Klein–Gordon levels of a spinless particle in an algebraic well, from both sides

In the continuum in three dimensions (ħ = c = 1, unit mass), (E − V)²ψ = (1 − ∇²)ψ with V = −2.5/(1 + 0.1r²)². Bound the lowest positive E for ℓ = 2 and ℓ = 3. Errors are relative to the binding energy 1 − E.

Bounds are rounded outwards (lower ones down, upper ones up). Errors come from the printed numbers.

In each sector, and for any φ(r), completing a square gives 1 − ∇² ≥ M = 1 + φ′ + (2ℓ + 2)φ/r − φ². A solution needs (E − V)² ≥ M somewhere, and V ≤ 0, so E ≥ inf L with L = V + √M. From above, a trial energy E < 1 is at or above the level once ⟨(E − V)²⟩ ≥ 1 + ⟨p²⟩ in some state, so any reduced radial function u gives E ≤ ⟨V⟩ + √(1 + ⟨p²⟩ − ⟨V²⟩ + ⟨V⟩²). From a simple start, and with coefficients from convex optimization, each step adds the term that does best and can be rounded and proved in interval arithmetic, with near ties going to the shorter formula. A few of the others, picked by rank, are compared with it, using unrounded and uncertified optima. The tables give L at a few radii, the lower bound's error, and the time to round and prove it. Errors are measured from the middle of a validated node count's interval.

Take ℓ = 2.
1. With φ = 0.95, M = 5.7/r + 0.0975 and L ≥ 0.287, tightest at r ≈ 1.3 and ∞.
2. Adding r/(4 + r²) removes 81% of the error. That gain would be 87% as large with e^(−0.1r) and 57% with 1/(0.2 + r). The constant drops out. With φ = 6r/(4 + r²), M = 1 + 42/(4 + r²) − 48r²/(4 + r²)² and L ≥ 0.527, tightest at r ≈ 2.0.
3. Adding r/(25 + r²) removes 81% of the error. That gain would be 94% as large with r e^(−0.2r) and under 1% with e^(−5r). With φ = 4.3r/(4 + r²) + 6.6r/(25 + r²), M = 1 + 30.1/(4 + r²) + 46.2/(25 + r²) − 27.09r²/(4 + r²)² − 56.76r²/((25 + r²)(4 + r²)) − 56.76r²/(25 + r²)² and L ≥ 0.571, tightest at r ≈ 1.8.
4. Adding r e^(−0.1r) removes 52% of the error. That gain would be 98% as large with r/(100 + r²) and 5.2% with r/(0.04 + r²). With φ = 3.7r/(4 + r²) + 19r/(25 + r²) − 0.437r e^(−0.1r), φ′ + 6φ/r = 3.7(28 + 5r²)/(4 + r²)² + 95(35 + r²)/(25 + r²)² + 0.0437(r − 70)e^(−0.1r) and L ≥ 0.5765, tightest at r ≈ 1.6.
A node count gives 0.581542 < E < 0.581543.
step | L(0.8) | L(1.4) | L(2) | L(2.8) | L(4) | error | time
1 | 0.479 | 0.294 | 0.441 | 0.675 | 0.864 | 70% | 20 ms
2 | 0.729 | 0.576 | 0.527 | 0.579 | 0.716 | 13% | 40 ms
3 | 0.642 | 0.581 | 0.572 | 0.585 | 0.579 | 2.5% | 70 ms
4 | 0.6017 | 0.5780 | 0.5786 | 0.5792 | 0.5924 | 1.2% | 0.1 s
u = r³ e^(−1.5r) has ⟨p²⟩ = 9/4 = 2.25, ⟨V⟩ ≈ −1.14506 and ⟨V²⟩ ≈ 1.55451, so the root is about 1.73397 and E ≤ 0.5890 (1.8%). u = r³ e^(−1.66√(r² + 1)) has ⟨p²⟩ ≈ 2.210936, ⟨V⟩ ≈ −1.148258 and ⟨V²⟩ ≈ 1.534174, so the root is about 1.730681 and E ≤ 0.58243 (0.21%). The Schrödinger level, near 0.8307 with its rest mass, is too high by about 60%.

Take ℓ = 3.
1. With φ = 0.4 + 4.7r/(4 + r²), M = 3.2/r + 0.84 + 42.3/(4 + r²) − 3.76r/(4 + r²) − 31.49r²/(4 + r²)² and L ≥ 0.9113, tightest at r ≈ 2.3 and 39.
2. Adding r e^(−r) removes 91% of the error. That gain would be 84% as large with r/(1 + r²). With φ = 0.14 + 6.65r/(4 + r²) − 1.12r e^(−r), M = 1.12/r + 0.9804 + 59.85/(4 + r²) − 1.862r/(4 + r²) − 10.08e^(−r) + 1.4336r e^(−r) − 57.5225r²/(4 + r²)² + 14.896r²e^(−r)/(4 + r²) − 1.2544r²e^(−2r) and L ≥ 0.9372, tightest at r ≈ 2.3 and 4.9.
3. Adding r/(25 + r²) removes 53% of the error. That gain would be 86% as large with r/√(0.01 + r²). With φ = 0.34 + 7.34r/(4 + r²) − 1.755r e^(−r) − 3.026r/(25 + r²), φ′ + 8φ/r = 2.72/r + 7.34(36 + 7r²)/(4 + r²)² + 1.755(r − 9)e^(−r) − 3.026(225 + 7r²)/(25 + r²)² and L ≥ 0.9385, tightest at r ≈ 2.2 and 4.4.
A node count gives 0.93965 < E < 0.93966.
step | L(1) | L(1.9) | L(2.7) | L(4) | L(7) | error | time
1 | 1.1725 | 0.9265 | 0.9163 | 0.9506 | 0.9526 | 47% | 60 ms
2 | 0.9575 | 0.9393 | 0.9383 | 0.9384 | 0.9444 | 4.1% | 0.1 s
3 | 0.9417 | 0.9392 | 0.9393 | 0.9388 | 0.9469 | 1.9% | 0.3 s
u = r⁴ e^(−1.4r) has ⟨p²⟩ = 1.96, ⟨V⟩ ≈ −0.72674 and ⟨V²⟩ ≈ 0.69907, so the root is about 1.67005 and E ≤ 0.9434 (6.2%).

Without the node counts, the best bounds above put the step from one of these levels to the next between 0.356 and 0.367.